Gap of a frustration-free condensate with 4 modes

N bosons with annihilators a, b, c, d have the Hamiltonian H/N, where H = B₁†B₁ + 2B₂†B₂ + B₃†B₃ + B₄†B₄ + B₅†B₅ + B₆†B₆ and
B₁ = a² − ab
B₂ = a² − b²
B₃ = ac − bc
B₄ = 2ac − bd
B₅ = ad − bd
B₆ = 2cd − d²
Bound the least nonzero level Δ as N → ∞.

All bounds are rounded outwards (lower ones down, upper ones up). The percentage width comes from the printed bounds.

H is a sum of positive terms hᵢⱼ, one for each pair of particles. On monomials in the creation operators it acts by differentiation, and is an integer matrix. It conserves n(c) + n(d). Two particles: H = [[6,−1,−4], [−2,1,0], [−4,0,4]] on a²,ab,b²; H = [[5,0,−1,−2], [0,1,0,−1], [−1,0,1,0], [−2,−1,0,2]] on ac,ad,bc,bd; H = [[4,−4], [−2,2]] on cd,d²; and H = 0 on any other pair. So a pair term has norm at most 9.275.

Upper bounds. A condensate φ on which every B vanishes has zero energy. Move one boson to an eigenvector of the weighted sum of ∇B∇Bᵀ/|φ|². That state is an eigenstate of H/N up to an error of order 1/√N, so each nonzero eigenvalue x is at least Δ. A search for condensates with low x gave these examples. By amplitudes a:b:c:d,
0:0:1:0 has [[5,−1,0,0], [−1,1,0,0], [0,0,0,0], [0,0,0,4]], x(x − 4)(x² − 6x + 4) = 0, so Δ ≤ 3 − √5 ≤ 0.76394.
1:1:0:0 has [[9,−9,0,0], [−9,9,0,0], [0,0,4,−2], [0,0,−2,1]]/2, x²(2x − 5)(x − 9) = 0, so Δ ≤ 5/2.
0:0:1:2 has [[9,−9,0,0], [−9,9,0,0], [0,0,16,−8], [0,0,−8,4]]/5, x²(5x − 18)(x − 4) = 0, so Δ ≤ 18/5.
6:6:1:2 has [[333,−333,24,−12], [−333,333,−24,12], [24,−24,160,−80], [−12,12,−80,40]]/77, x²(5929x² − 66682x + 131760) = 0, so Δ ≤ 2.558.
1:1:1:2 has [[18,−18,4,−2], [−18,18,−4,2], [4,−4,20,−10], [−2,2,−10,5]]/7, x²(49x² − 427x + 860) = 0, so Δ ≤ (61 − √281)/14 ≤ 3.160.
1:1:2:4 has [[45,−45,8,−4], [−45,45,−8,4], [8,−8,68,−34], [−4,4,−34,17]]/22, x²(242x² − 1925x + 3745) = 0, so Δ ≤ (175 − √665)/44 ≤ 3.392.

Lower bounds. H² sums products of pair terms that coincide (≥ 0), share one particle (T) or are disjoint (R ≥ 0). If T + tR ≥ κH for n particles and some fixed t, averaging over the n-subsets of N particles gives T + tR(n − 3)/(N − 3) ≥ κH(N − 2)/(n − 2). For large N the left side is at most H², so Δ ≥ κ/(n − 2). For n = 3, κ is the least generalized eigenvalue away from the zero mode. On the classes of connected states on which H acts:
a³,a²b,ab²,b³: H = [[18,−2,−4,0], [−6,8,−2,−12], [−12,−2,6,0], [0,−4,0,12]], T = [[222,−30,−52,24], [−90,68,2,−120], [−156,2,50,0], [24,−40,0,96]], 5κ³ − 122κ² + 881κ − 1792 = 0, κ = 3.447
a²c,a²d,abc,abd,b²c,b²d: H = [[16,0,−2,−2,−4,0], [0,8,0,−2,0,−4], [−4,0,7,0,−2,−4], [−4,−4,0,4,0,−2], [−4,0,−1,0,6,0], [0,−4,−2,−1,0,8]], T = [[174,4,−29,−26,−44,12], [4,30,8,−10,0,−20], [−58,16,32,8,−6,−32], [−52,−20,8,20,16,−10], [−44,0,−3,8,18,0], [12,−20,−16,−5,0,40]], 256κ⁵ − 5608κ⁴ + 38509κ³ − 86825κ² − 27413κ + 210585 = 0, κ = −1.295
ac²,acd,ad²,bc²,bcd,bd²: H = [[10,0,0,−2,−2,0], [0,10,−4,0,−2,−4], [0,−2,4,0,0,−2], [−2,0,0,2,0,0], [−4,−2,0,0,7,−4], [0,−2,−2,0,−2,6]], T = [[52,2,0,−12,−20,8], [4,64,−28,0,−17,−20], [0,−14,12,0,8,−6], [−12,0,0,4,2,0], [−40,−17,16,4,34,−24], [8,−10,−6,0,−12,26]], 22κ⁵ − 388κ⁴ + 2329κ³ − 5280κ² + 2983κ + 746 = 0, κ = −0.1847
c²d,cd²,d³: H = [[8,−4,0], [−4,10,−12], [0,−4,6]], T = [[32,−48,48], [−48,104,−120], [16,−40,48]], κ² − 12κ + 16 = 0, κ = 6 − 2√5
That proves nothing.
For n = 4, t = 1, κ is the least generalized eigenvalue away from the zero mode. On the classes of connected states on which H acts:
a⁴,a³b,a²b²,ab³,b⁴: H = [[36,−3,−4,0,0], [−12,21,−4,−12,0], [−24,−6,14,−3,−24], [0,−12,−2,15,0], [0,0,−4,0,24]], T + R = [[1104,−126,−148,48,96], [−504,474,−48,−300,96], [−888,−72,320,−18,−672], [192,−300,−12,270,0], [96,24,−112,0,480]], 26κ⁴ − 2133κ³ + 61608κ² − 733604κ + 2968656 = 0, κ = 8.621
the 8 states connected to a³c: κ = 1.218
the 9 states connected to a²c²: κ = 0.3058
the 8 states connected to ac³: κ = 0.7690
c³d,c²d²,cd³,d⁴: H = [[12,−4,0,0], [−6,18,−12,0], [0,−8,18,−24], [0,0,−6,12]], T + R = [[96,−96,48,0], [−144,336,−360,288], [48,−240,456,−576], [0,48,−144,216]], (κ − 12)(κ² − 30κ + 96) = 0, κ = 15 − √129
So Δ ≥ 0.152.

Lower bounds on Δ as n grows. Knabe's version uses only the n-particle gap ε and the pair term's norm, and the other columns are κ/(n − 2):
n | largest matrix | gap ε of H ≥ | Knabe (ε − 9.275)/(n − 2) | t = 0 | t = 1 | t = 100 | seconds
3 | 6 | 1.5 | none | fails (≈ −1.3) | fails (≈ −1.3) | fails (≈ −1.3) | 0.02
4 | 9 | 2.226 | none | fails (≈ −0.27) | 0.152 | 0.694 | 0.04
5 | 12 | 2.983 | none | 0.161 | 0.570 | 0.752 | 0.06
7 | 20 | 4.516 | none | 0.543 | 0.677 | 0.7612 | 0.09
10 | 36 | 6.815 | none | 0.682 | 0.716 | 0.7625 | 0.1
15 | 72 | 10.63 | 0.104 | 0.719 | 0.736 | 0.76310 | 0.3
25 | 182 | 18.28 | 0.391 | 0.740 | 0.748 | 0.76348 | 2

So 0.76348 ≤ Δ ≤ 0.76394, a width of 0.060% of the upper bound. A worst state (uncertified) at n = 25, t = 100 has mean composition <1:4:96:≈0%, against 0:0:100:0% for the best condensate above.